Beyond T2 with three-electron density matrices: the cyanide ion (CN⁻), (10e, 8o)

The bond length is set to 1.18 Å. H is the Coulomb Hamiltonian of 10 electrons in the 8 natural orbitals of a ¹A₁ CASSCF/cc-pVTZ solution, with 2 inner orbitals (2 a₁) kept full. This finite model is defined by its integrals in double precision, and its lower bounds say nothing about the continuum.

Orbitals (C2v labels; main atomic weights):
1 (a₁): σ; N 2s 59%, C 2s 33%
2 (a₁): nonbonding σ; C 2s 42%, C 2p 26%, N 2s 16%
3 (a₁): σ; N 2p 53%, C 2p 36%
4 (b₁), 5 (b₂): π; N 2p 58%, C 2p 41%
6 (b₁), 7 (b₂): π*; C 2p 57%, N 2p 41%
8 (a₁): σ*; C 2p 32%, N 2p 23%, C 2s 21%

The determinant Φ with occupations |22222000⟩ lies at −92.3297 hartree. E is H's lowest singlet eigenvalue, in millihartree (mEh) from there, and −E will be called the correlation energy. How much of the gap that the two-electron conditions leave do the four three-electron conditions close, and which of them matter?

Energy bounds are rounded outwards (lower ones down, upper ones up). The gaps and percentages that follow come from the printed numbers, except the last sentence's shares, which are rounded to add up to 100%.

⟨H⟩ is linear in the one- and two-electron density matrices (the moments), so its minimum under conditions that every state obeys is a lower bound, here certified in interval arithmetic. The minimizing moments are called the optimum. With annihilators a, occupations n = a†a and their total N, ⟨B†B⟩ ≥ 0 for any linear combination B of monomials aa (D), a†a† (Q) or a†a (G). For aaa (T1) or a†aa (T2), the three-electron terms cancel in ⟨B†B + BB†⟩ ≥ 0. The moments are spin-invariant, and obey the sum rules ⟨X(N − 10)⟩ = ⟨XS_z⟩ = 0 for X = 1 or a†a.

Full CI (328 ¹A₁ functions) gives a state Ψ with the leading weights |22222000⟩ 0.935, |22211110⟩ 0.017, |22202200⟩ 0.013, |22220020⟩ 0.013, |22112101⟩ 0.0055, |22121011⟩ 0.0055. Ψ proves E ≤ −122.2838 and is numerically exact, so a lower bound's gap to that is its own slack. With two-electron moments alone:
conditions | E ≥ | gap | gap over −E | seconds
DQG | −130.18 | 7.8962 | 6.5% | 0.2
DQG+T1 | −127.80 | 5.5162 | 4.5% | 0.4
DQG+T1+T2 | −122.970 | 0.6862 | 0.56% | 2.4

T1 and T2 each ask only that a sum of two squares be positive. With three-electron moments as further unknowns, each square can be held positive alone: ⟨B†B⟩ ≥ 0 for B of type aaa (D3) and a†a†a† (Q3), which add up to T1, and a†aa (E3) and a†a†a (F3), which add up to T2. The sum rules, now also with X = a†a†aa, tie the 120 electron triples to the 45 pairs. The unknowns grow from 352 to 4,488, and the new conditions are matrices of these sizes, by spatial symmetry.
operators | a₁ | a₂ | b₁ | b₂
D3, Q3, spin 1/2 | 52 | 32 | 42 | 42
D3, Q3, spin 3/2 | 12 | 16 | 14 | 14
E3, F3, spin 1/2 | 160 | 96 | 128 | 128
E3, F3, spin 3/2 | 64 | 48 | 56 | 56

Each line below adds some of them to DQG+T1+T2. An eigenvalue is the least value of a condition's mean square over B with coefficients of norm 1, and the last column has those below −10⁻⁵ of the conditions left out, at the optimum found. That optimum is uncertified. Its three-electron moments do not enter ⟨H⟩ and need not be unique, so one violated inequality can sometimes be mended at no cost, even where the whole condition cannot.
added | E ≥ | gap over −E | share of the DQG+T1+T2 gap closed | seconds | eigenvalues
D3 and Q3 | −122.970 | 0.56% | 0% | 64 | E3 −0.0044, F3 −0.0048
E3 | −122.540 | 0.21% | 63% | 67 | Q3 −0.0012, F3 −0.0018
F3 | −122.3398 | 0.046% | 92% | 83 | D3 −0.00008, E3 −0.00045
E3 and F3 | −122.3087 | 0.020% | 96% | 80 | –
all four | −122.3077 | 0.020% | 97% | 90 | –

With D3 and Q3, the optimum violates F3, for example on orbitals 2 [nonbonding σ] and 6, 7 [π*]. Take B₁ = a†₆↑a†₇↑a₂↓, B₂ = a†₂↑a†₆↑a₇↓ and B₃ = a†₂↑a†₇↑a₆↓.
rounded mean of | Ψ | optimum
B₁†B₁ = n₂↓(1−n₆↑)(1−n₇↑) = n₂↓ − n₂↓n₆↑ − n₂↓n₇↑ + n₂↓n₆↑n₇↑ | 0.9454 | 0.9441
B₂†B₂ = (1−n₂↑)(1−n₆↑)n₇↓ | 0.0022 | 0.0020
B₃†B₃ = (1−n₂↑)n₆↓(1−n₇↑) | 0.0022 | 0.0020
B₁†B₂ = (1−n₆↑)a†₂↑a†₂↓a₇↓a₇↑ | −0.0452 | −0.0454
B₁†B₃ = −(1−n₇↑)a†₂↑a†₂↓a₆↓a₆↑ | 0.0452 | 0.0454
B₂†B₃ = −(1−n₂↑)a†₇↑a†₇↓a₆↓a₆↑ | −0.0022 | −0.0014
For B = B₁ + 9B₂ − 9B₃, the last column gives ⟨B†B⟩ = 0.9441 + 81×0.0020 + 81×0.0020 − 18×0.0454 − 18×0.0454 + 162×0.0014 = −0.1395, against 0.0310 in Ψ. T2 lets this pass, because the optimum's ⟨BB†⟩ is about 3.8, which makes up for it. Imposing this 3×3 block alone gains next to nothing.

With E3, the optimum violates F3, for example on orbitals 1 [σ], 2 [nonbonding σ] and 3 [σ]. Take B₁ = a†₂↑a†₃↑a₁↓ and B₂ = a†₁↑a†₂↑a₃↓.
rounded mean of | Ψ | optimum
B₁†B₁ = n₁↓(1−n₂↑)(1−n₃↑) = n₁↓ − n₁↓n₂↑ − n₁↓n₃↑ + n₁↓n₂↑n₃↑ | 0.0000 | 0.0000
B₂†B₂ = (1−n₁↑)(1−n₂↑)n₃↓ | 0.0000 | −0.0001
B₁†B₂ = (1−n₂↑)a†₁↑a†₁↓a₃↓a₃↑ | 0.0000 | 0.0007
The last column's −0.0001 for B₂ is already impossible, and the cross term makes it worse. For B = B₁ − B₂, ⟨B†B⟩ = 0.0000 − 0.0001 − 2×0.0007 = −0.0015, against 0.0000 in Ψ. T2 lets this pass, because the optimum's ⟨BB†⟩ is about 0.010, which makes up for it. Imposing this 2×2 block alone gives E ≥ −122.538, closing 0.8% of the gap of that rung.

With F3, the optimum violates E3, for example on orbitals 1 [σ], 4 [π], 6 [π*] and 8 [σ*]. Take B₁ = a†₆↓a₄↑a₁↑, B₂ = a†₄↓a₈↑a₄↑ and B₃ = a†₆↓a₈↑a₆↑.
rounded mean of | Ψ | optimum
B₁†B₁ = n₁↑n₄↑(1−n₆↓) = n₁↑n₄↑ − n₁↑n₄↑n₆↓ | 0.958583 | 0.958515
B₂†B₂ = n₄↑(1−n₄↓)n₈↑ | 0.001981 | 0.001977
B₃†B₃ = n₆↑(1−n₆↓)n₈↑ | 0.001104 | 0.001041
B₁†B₂ = −n₄↑a†₁↑a†₄↓a₈↑a₆↓ | −0.002342 | −0.002360
B₁†B₃ = (1−n₆↓)a†₁↑a†₄↑a₈↑a₆↑ | −0.009316 | −0.009326
B₂†B₃ = n₈↑a†₄↑a†₆↓a₆↑a₄↓ | −0.001371 | −0.001365
For B = B₁ + 47B₂ + 68B₃, the last column gives ⟨B†B⟩ = 0.958515 + 2209×0.001977 + 4624×0.001041 − 94×0.002360 − 136×0.009326 − 6392×0.001365 = −0.075964, against 0.188952 in Ψ. T2 lets this pass, because the optimum's ⟨BB†⟩ is about 14, which makes up for it. Imposing this 3×3 block alone gains next to nothing.

The optima can be compared with Ψ. In this selection, n with no arrow counts both spins, and S is an orbital's spin.
rounded mean of | Ψ | all four | DQG+T1+T2 | DQG
n₁ | 1.997 | 1.997 | 1.997 | 1.994
n₂ | 1.991 | 1.991 | 1.990 | 1.987
n₃ | 1.983 | 1.983 | 1.983 | 1.981
n₄, n₅ | 1.947 | 1.947 | 1.946 | 1.941
n₆, n₇ | 0.058 | 0.058 | 0.060 | 0.067
n₈ | 0.019 | 0.019 | 0.019 | 0.021
a†₆↑a†₆↓a₄↓a₄↑ | −0.114 | −0.114 | −0.115 | −0.119
a†₈↑a†₈↓a₃↓a₃↑ | −0.049 | −0.049 | −0.049 | −0.060
a†₆↑a†₆↓a₂↓a₂↑ | −0.046 | −0.046 | −0.046 | −0.053
S₄·S₆ | −0.015 | −0.015 | −0.015 | −0.015
S₃·S₈ | −0.008 | −0.008 | −0.008 | −0.008

So −122.3077 ≤ E ≤ −122.2838. The three-electron conditions divide the gap by about 0.6862/0.0239 = 29, for 38 times the run time. What is left is the sum of the certificate's squares in Ψ. In the one found, before rounding, F3 holds 81%, E3 holds 15% and Q3 holds 4%.